Consistent marginals for the spin-½ XXZ J₁–J₂ chain with a field along z

Each site n ∈ ℤ has a spin Sₙ of length ½ (ħ = 1), and

H = Σₙ [SˣₙSˣₙ₊₁ + SʸₙSʸₙ₊₁ + 1.5 (SᶻₙSᶻₙ₊₁ + SᶻₙSᶻₙ₊₂) + SˣₙSˣₙ₊₂ + SʸₙSʸₙ₊₂ − 1.5 Sᶻₙ].

Bound the ground-state energy per site, e, by requiring a cluster's density matrix to look translation invariant.

Gaps and percentages come from the printed, rounded numbers, unless stated otherwise.

On S₁…S₅, sharing each term equally among its copies gives

K = (1/4) (Sˣ₁Sˣ₂ + Sʸ₁Sʸ₂ + Sˣ₂Sˣ₃ + Sʸ₂Sʸ₃ + Sˣ₃Sˣ₄ + Sʸ₃Sʸ₄ + Sˣ₄Sˣ₅ + Sʸ₄Sʸ₅) + (3/8) (Sᶻ₁Sᶻ₂ + Sᶻ₂Sᶻ₃ + Sᶻ₃Sᶻ₄ + Sᶻ₄Sᶻ₅) + (1/3) (Sˣ₁Sˣ₃ + Sʸ₁Sʸ₃ + Sˣ₂Sˣ₄ + Sʸ₂Sʸ₄ + Sˣ₃Sˣ₅ + Sʸ₃Sʸ₅) + (1/2) (Sᶻ₁Sᶻ₃ + Sᶻ₂Sᶻ₄ + Sᶻ₃Sᶻ₅) − (3/10) (Sᶻ₁ + Sᶻ₂ + Sᶻ₃ + Sᶻ₄ + Sᶻ₅),

whose translates add up to H. The lowest sectors of K begin at −0.573 for total Sᶻ = −½ (10 states), −0.8731 for ½ (10) and −0.703 for 3/2 (5). So e ≥ −0.874 (bounds are verified and rounded outwards). Averaged over translations, the true state has the same reduced density matrix (marginal) on S₁…S₄ and S₂…S₅, and minimizing ⟨K⟩ under that condition raises the bound to −0.711. To see what matters, each row below requires one more operator to have the same mean on all its copies in the cluster. Each was picked for its gain and simplicity, from up to 13 tried at that step.

operator | copies' means in the previous optimal density matrix | e ≥ | part of the full gain so far | lost if only this row is dropped (from unrounded values)
Sᶻₙ | 0.33, 0.02, −0.20, 0.02, 0.33 | −0.791 | 51% | 49%
SᶻₙSᶻₙ₊₁ | −0.12, 0.02, 0.02, −0.12 | −0.753 | 74% | 19%
SˣₙSˣₙ₊₂ + SʸₙSʸₙ₊₂ | −0.28, −0.39, −0.28 | −0.731 | 88% | 9%
SᶻₙSˣₙ₊₁Sˣₙ₊₂ + SᶻₙSʸₙ₊₁Sʸₙ₊₂ | −0.038, −0.023, 0.003 | −0.729 | 89% | 6%
SˣₙSˣₙ₊₁ + SʸₙSʸₙ₊₁ | −0.076, −0.018, −0.025, −0.087 | −0.722 | 93% | 4%

The multipliers of these conditions add terms that cancel between translates. Rounded, they give the certificate

K′ = 0.2 (Sˣ₁Sˣ₂ + Sʸ₁Sʸ₂) + 0.42 (Sˣ₂Sˣ₃ + Sʸ₂Sʸ₃) + 0.32 (Sˣ₃Sˣ₄ + Sʸ₃Sʸ₄) + 0.06 (Sˣ₄Sˣ₅ + Sʸ₄Sʸ₅) + 0.22 Sᶻ₁Sᶻ₂ + 0.58 Sᶻ₂Sᶻ₃ + 0.54 Sᶻ₃Sᶻ₄ + 0.16 Sᶻ₄Sᶻ₅ + 0.48 (Sˣ₁Sˣ₃ + Sʸ₁Sʸ₃) + 0.08 (Sˣ₂Sˣ₄ + Sʸ₂Sʸ₄) + 0.44 (Sˣ₃Sˣ₅ + Sʸ₃Sʸ₅) + 0.5 Sᶻ₁Sᶻ₃ + 0.5 Sᶻ₂Sᶻ₄ + 0.5 Sᶻ₃Sᶻ₅ − 0.18 Sᶻ₁ − 0.3 Sᶻ₂ − 0.58 Sᶻ₃ − 0.3 Sᶻ₄ − 0.14 Sᶻ₅ − 0.28 (Sᶻ₁Sˣ₂Sˣ₃ + Sᶻ₁Sʸ₂Sʸ₃) − 0.14 (Sᶻ₂Sˣ₃Sˣ₄ + Sᶻ₂Sʸ₃Sʸ₄) + 0.42 (Sᶻ₃Sˣ₄Sˣ₅ + Sᶻ₃Sʸ₄Sʸ₅).

The lowest sectors of K′ begin at −0.728 for total Sᶻ = −½, −0.729 for ½ and −0.715 for 3/2. So e ≥ −0.729. The last row's −0.722 uses the multipliers before rounding, and the full −0.711 uses all the conditions, in separate certificates.

Matrix-product states of bond dimension χ give e ≤ −0.606 (χ = 2), −0.641 (χ = 4), −0.645 (χ = 8), −0.650 (χ = 16) and −0.652 (χ = 32). The best product state found has −0.500, so the correlation energy is about 0.152. The table's three lower bounds impose no condition, equal means for the terms of H, and equal marginals. The gap from the third to −0.652 is given relative to the correlation energy.

cluster | states | no condition | terms of H | marginals | gap | time
S₁S₂S₃ | 8 | −1.125 | −0.875 | −0.875 | 147% | 0.4 s
S₁…S₄ | 16 | −0.922 | −0.875 | −0.875 | 147% | 0.04 s
S₁…S₅ | 32 | −0.874 | −0.730 | −0.711 | 39% | 0.06 s
S₁…S₆ | 64 | −0.817 | −0.722 | −0.700 | 32% | 0.08 s
S₁…S₇ | 128 | −0.751 | −0.695 | −0.677 | 16% | 0.2 s
S₁…S₈ | 256 | −0.737 | −0.683 | −0.669 | 11% | 2 s

Hence −0.669 ≤ e ≤ −0.652. The lower bound comes from the marginals on S₁…S₈, by a separate certificate that is not printed. On S₁…S₈, operators outside H close 45% of the gap left at −0.683.

uncertified mean | optimum on 5 spins | on 8 | trial state
SˣₙSˣₙ₊₁ + SʸₙSʸₙ₊₁ | −0.028 | −0.036 | −0.057
SᶻₙSᶻₙ₊₁ | −0.024 | −0.026 | −0.036
SˣₙSˣₙ₊₂ + SʸₙSʸₙ₊₂ | −0.294 | −0.247 | −0.200
SᶻₙSᶻₙ₊₂ | −0.119 | −0.118 | −0.103
Sᶻₙ | 0.116 | 0.114 | 0.125
SᶻₙSˣₙ₊₁Sˣₙ₊₂ + SᶻₙSʸₙ₊₁Sʸₙ₊₂ | −0.009 | −0.014 | −0.024

The optimum has entropy 1.77 bits on S₁…S₅ but 2.20 on S₁…S₄, a drop that no translation-invariant state can have. On S₁…S₈ the drop is 0.27 bits.

With coefficient g on O = Sᶻₙ, equal marginals within S₁…S₇ and freshly optimized trial states with χ ≤ 16 give:

g | e ≥ | e ≤ | product state | gap | ⟨O⟩ at the optimum | in the trial state
−0.375 | −0.607 | −0.569 | −0.375 | 20% | 0.018 | 0.000
−0.75 | −0.621 | −0.581 | −0.388 | 21% | 0.058 | 0.063
−1.5 | −0.677 | −0.650 | −0.500 | 18% | 0.107 | 0.125
−2.25 | −0.785 | −0.769 | −0.625 | 11% | 0.169 | 0.167
−3 | −0.944 | −0.923 | −0.827 | 22% | 0.259 | 0.265